Four charged spinless bosons on a sphere around a monopole

Four charged spinless bosons move on a continuous sphere of radius R = 0.2 bohr, pierced evenly by four flux quanta (all Landau levels, no Zeeman term). In units of R and ħ²/mR², and with kinetic momenta π, H = Σ½πᵢ² + ΣV over six pairs, with V = 0.2/r along the chord r. E is the lowest level with L = 6.

Bounds are rounded outwards (lower ones down, upper ones up). Gaps come from the printed numbers.

Shells l = 2, 3, 4, 5, … have energies 1, 4, 8, 13, … This symmetry first occurs in the configuration (2)⁴, and has 1, 3, 6, 4, 4, 11, 7, … multiplets at kinetic energies 4, 7, 10, 11, 13, 14, 16, … So r ≤ 2 gives E ≥ 4 + 6 × 0.1 = 4.6.

In Legendre polynomials 1/r = ΣPₖ and r = 4/3 − (4/5)P₁ − (4/21)P₂ − (4/45)P₃ − (4/77)P₄ − … By exchange symmetry and angular momentum J, that state and the first of some other symmetries have these numbers of pairs.
pair | J | ⟨1/r⟩ = ⟨P₀⟩ + ⟨P₁⟩ + … | ⟨r⟩ | L = 6 | L = 5 | L = 8 | L = 0
(2)², symmetric | 0 | 1 − 2/3 + 2/7 − 1/14 + 1/126 = 5/9 | 20/11 | 0 | 0 | 0 | 14/5
(2)², symmetric | 2 | 1 − 1/3 − 3/49 + 2/49 + 1/441 = 286/441 | 2600/1617 | 15/7 | 3 | 0 | 8/7
(2)², symmetric | 4 | 1 + 4/9 + 4/49 + 1/196 + 1/15876 ≈ 1.5312 | 0.96177 | 27/7 | 3 | 6 | 72/35
For L = 6, first order is 4 + 0.2 × (1.3897 + 5.9061), so E ≤ 5.460. Bazley's V ≥ Π(ΠV⁻¹Π)⁻¹Π, with Π projecting on this configuration, puts 1/⟨r⟩ for ⟨1/r⟩, giving 4 + 0.2 × (1.3327 + 4.0105) ≈ 5.069. The untouched levels start at 7, so E ≥ 5.068.

Projecting V + c on all products under a kinetic cut leaves the others above cut − 6c. For example 1/(V + 4.5) ≈ 0.213 − 0.00799P₁ − 0.00723P₂ − 0.00663P₃ − … Against Rayleigh–Ritz there, relative to the Coulomb shift 1.42:
cut | multiplets | c | lower | upper | gap | time
10 | 4 | 0.7 | 5.285 | 5.434 | 10% | 20 ms
13 | 14 | 1.2 | 5.325 | 5.424 | 7.0% | 40 ms
17 | 36 | 1.9 | 5.348 | 5.421 | 5.1% | 0.095 s
21 | 78 | 2.5 | 5.360 | 5.419 | 4.2% | 0.19 s
26 | 168 | 3.4 | 5.370 | 5.418 | 3.4% | 0.45 s
33 | 371 | 4.5 | 5.377 | 5.417 | 2.8% | 2.4 s
At the last cut c = 0 would give 5.311. Altogether 5.377 ≤ E ≤ 5.417. In the trial state's main configurations, the projected (and trial) state has weight 0.991 (0.990) in (2)⁴, 0.007 (0.008) in (2)³(3) and 0.001 (0.001) in (2)²(3)², and its pairs average P₁ ≈ 0.131 (0.129), P₂ ≈ 0.019 (0.018) and P₃ ≈ 0.007 (0.005).

The same method encloses those other symmetries' lowest levels.
symmetry | first in | first order | lowest level | against E
L = 5 | (2)⁴ | 4 + 0.2 × (1.9456 + 4.5936) ≈ 5.308 | [5.235, 5.271] | 0.106 to 0.182 below
L = 8 | (2)⁴ | 4 + 0.2 × (9.1872) ≈ 5.837 | [5.685, 5.743] | 0.268 to 0.366 above
L = 0 | (2)⁴ | 4 + 0.2 × (1.5556 + 0.7412 + 3.1499) ≈ 5.089 | [5.042, 5.073] | 0.304 to 0.375 below